Sharing out the kinetic energy in He₂H₃⁶⁺ as an evenly spaced chain

Nuclei 1–5, of charges 1, 2, 1, 2, 1, are fixed on the z axis at 0, 0.8, 1.6, 2.4 and 3.2. An electron in ℝ³, at distances r₁, …, r₅ from them, has H = −½Δ − 1/r₁ − 2/r₂ − 1/r₃ − 2/r₄ − 1/r₅ in atomic units. How well do fragments of fewer than 5 nuclei bound its ground energy E from below?

Bounds are rounded outwards (lower ones down, upper ones up). Gaps, and the percentages of them closed, come from the printed bounds.

The point group D∞h makes the sites within {1,5} and {2,4} equivalent. The distances are
site | to 1 | to 2 | to 3 | to 4 | to 5
1 | 0 | 0.8 | 1.6 | 2.4 | 3.2
2 | 0.8 | 0 | 0.8 | 1.6 | 2.4
3 | 1.6 | 0.8 | 0 | 0.8 | 1.6

If H is an average of Hamiltonians with charges on fewer sites, E is at least the average of their ground energies, since H's ground state is a trial state for each of these fragments. If each fragment's weight is shared among its images under D∞h, it's enough to match the total charges 2 on {1,5}, 4 on {2,4} and 1 on {3}. Single atoms do best with charge 7 each and the weights 2/7, 4/7 and 1/7, which gives E ≥ −24.5. For more sites, a search with linear programs picks weights, and charges in steps of 0.5. Pairs are certified in spheroidal coordinates, larger fragments by Birman–Schwinger.

With nearest-neighbour pairs:
−½Δ − 3/r₁ − 4/r₂ (sites 0.8 apart) ≥ −12.09, weight 2/3
−½Δ − 4/r₂ − 3/r₃ (sites 0.8 apart) ≥ −12.09, weight 1/3
The charges add up: (2/3)(3) = 2 on {1,5}; (2/3)(4) + (1/3)(4) = 4 on {2,4}; (1/3)(3) = 1 on {3}. So E ≥ −(2/3)(12.09) − (1/3)(12.09) ≥ −12.09.

With all pairs:
−½Δ − 3.5/r₁ − 3.5/r₃ (sites 1.6 apart) ≥ −8.51, weight 2/7
−½Δ − 3.5/r₁ − 3.5/r₄ (sites 2.4 apart) ≥ −7.61, weight 2/7
−½Δ − 3.5/r₂ − 3.5/r₄ (sites 1.6 apart) ≥ −8.51, weight 3/7
The charges add up: (2/7)(3.5) + (2/7)(3.5) = 2 on {1,5}; (2/7)(3.5) + (3/7)(7) = 4 on {2,4}; (2/7)(3.5) = 1 on {3}. So E ≥ −(2/7)(8.51) − (2/7)(7.61) − (3/7)(8.51) ≥ −8.26.

With triples:
−½Δ − 1.5/r₁ − 2.5/r₂ − 3/r₄ (sites 0.8, 2.4, 1.6 apart) ≥ −7.01, weight 1/2
−½Δ − 2.5/r₁ − 2.5/r₃ − 2.5/r₅ (sites 1.6, 3.2, 1.6 apart) ≥ −6.36, weight 1/4
−½Δ − 2.5/r₂ − 1.5/r₃ − 2.5/r₄ (sites 0.8, 1.6, 0.8 apart) ≥ −7.37, weight 1/4
The charges add up: (1/2)(1.5) + (1/4)(5) = 2 on {1,5}; (1/2)(5.5) + (1/4)(5) = 4 on {2,4}; (1/4)(2.5) + (1/4)(1.5) = 1 on {3}. So E ≥ −(1/2)(7.01) − (1/4)(6.36) − (1/4)(7.37) ≥ −6.94.

With quadruples:
−½Δ − 1.5/r₁ − 1.5/r₂ − 1/r₃ − 2/r₄ (sites 0.8, 1.6, 2.4, 0.8, 1.6, 0.8 apart) ≥ −5.45, weight 2/5
−½Δ − 1.5/r₁ − 2/r₂ − 1.5/r₃ − 2.5/r₄ ≥ −7.70, weight 2/5
−½Δ − 2/r₁ − 2/r₂ − 2/r₄ − 2/r₅ (sites 0.8, 2.4, 3.2, 1.6, 2.4, 0.8 apart) ≥ −6.80, weight 1/5
The charges add up: (2/5)(1.5) + (2/5)(1.5) + (1/5)(4) = 2 on {1,5}; (2/5)(3.5) + (2/5)(4.5) + (1/5)(4) = 4 on {2,4}; (2/5)(1) + (2/5)(1.5) = 1 on {3}. So E ≥ −(2/5)(5.45) − (2/5)(7.70) − (1/5)(6.80) ≥ −6.62.

All 5 nuclei together, with 20 Sturmian shells each, give −6.4473 ≤ E ≤ −6.4422 in 0.6 s. Gaps are measured from −6.4422.
fragments | site sets tried | lower | gap/(−E) | previous gap closed | added time
atoms | 3 | −24.5 | 280% | – | –
nearest-neighbour pairs | 2 | −12.09 | 88% | 69% | 0.2 s
all pairs | 6 | −8.26 | 28% | 68% | 0.2 s
triples | 6 | −6.94 | 7.7% | 73% | 4.2 s
quadruples | 3 | −6.62 | 2.8% | 64% | 10 s

By weight, the chosen pairs are 1.83 apart, against 1.60 over all 10 pairs. Searching again without one pair and its equivalents takes −8.26 to −10.14 for {2,4}, −8.86 for {1,3} and −8.33 for {1,4}. The pair bound lets each fragment choose its own state, with these uncertified moments:
state | ⟨−½Δ⟩ | ⟨1/r⟩ at 1,5 | ⟨1/r⟩ at 2,4 | ⟨1/r⟩ at 3
{1,3}, charges 3.5, 3.5 | 5.53 | 2.01 | – | 2.01
{1,4}, charges 3.5, 3.5 | 6.00 | 1.94 | 1.94 | –
{2,4}, charges 3.5, 3.5 | 5.53 | – | 2.01 | –
all 5 | 2.3 | 0.734 | 1.42 | 1.58
On average they pay 5.66 of kinetic energy for 13.9 of attraction, where the real state pays 2.3 for 8.7.

The nuclei repel by at least 15.72, so the −12.09 from nearest-neighbour pairs, unlike the atoms' bound, puts this geometry above −2, the energy of He⁺ and 4 distant bare nuclei.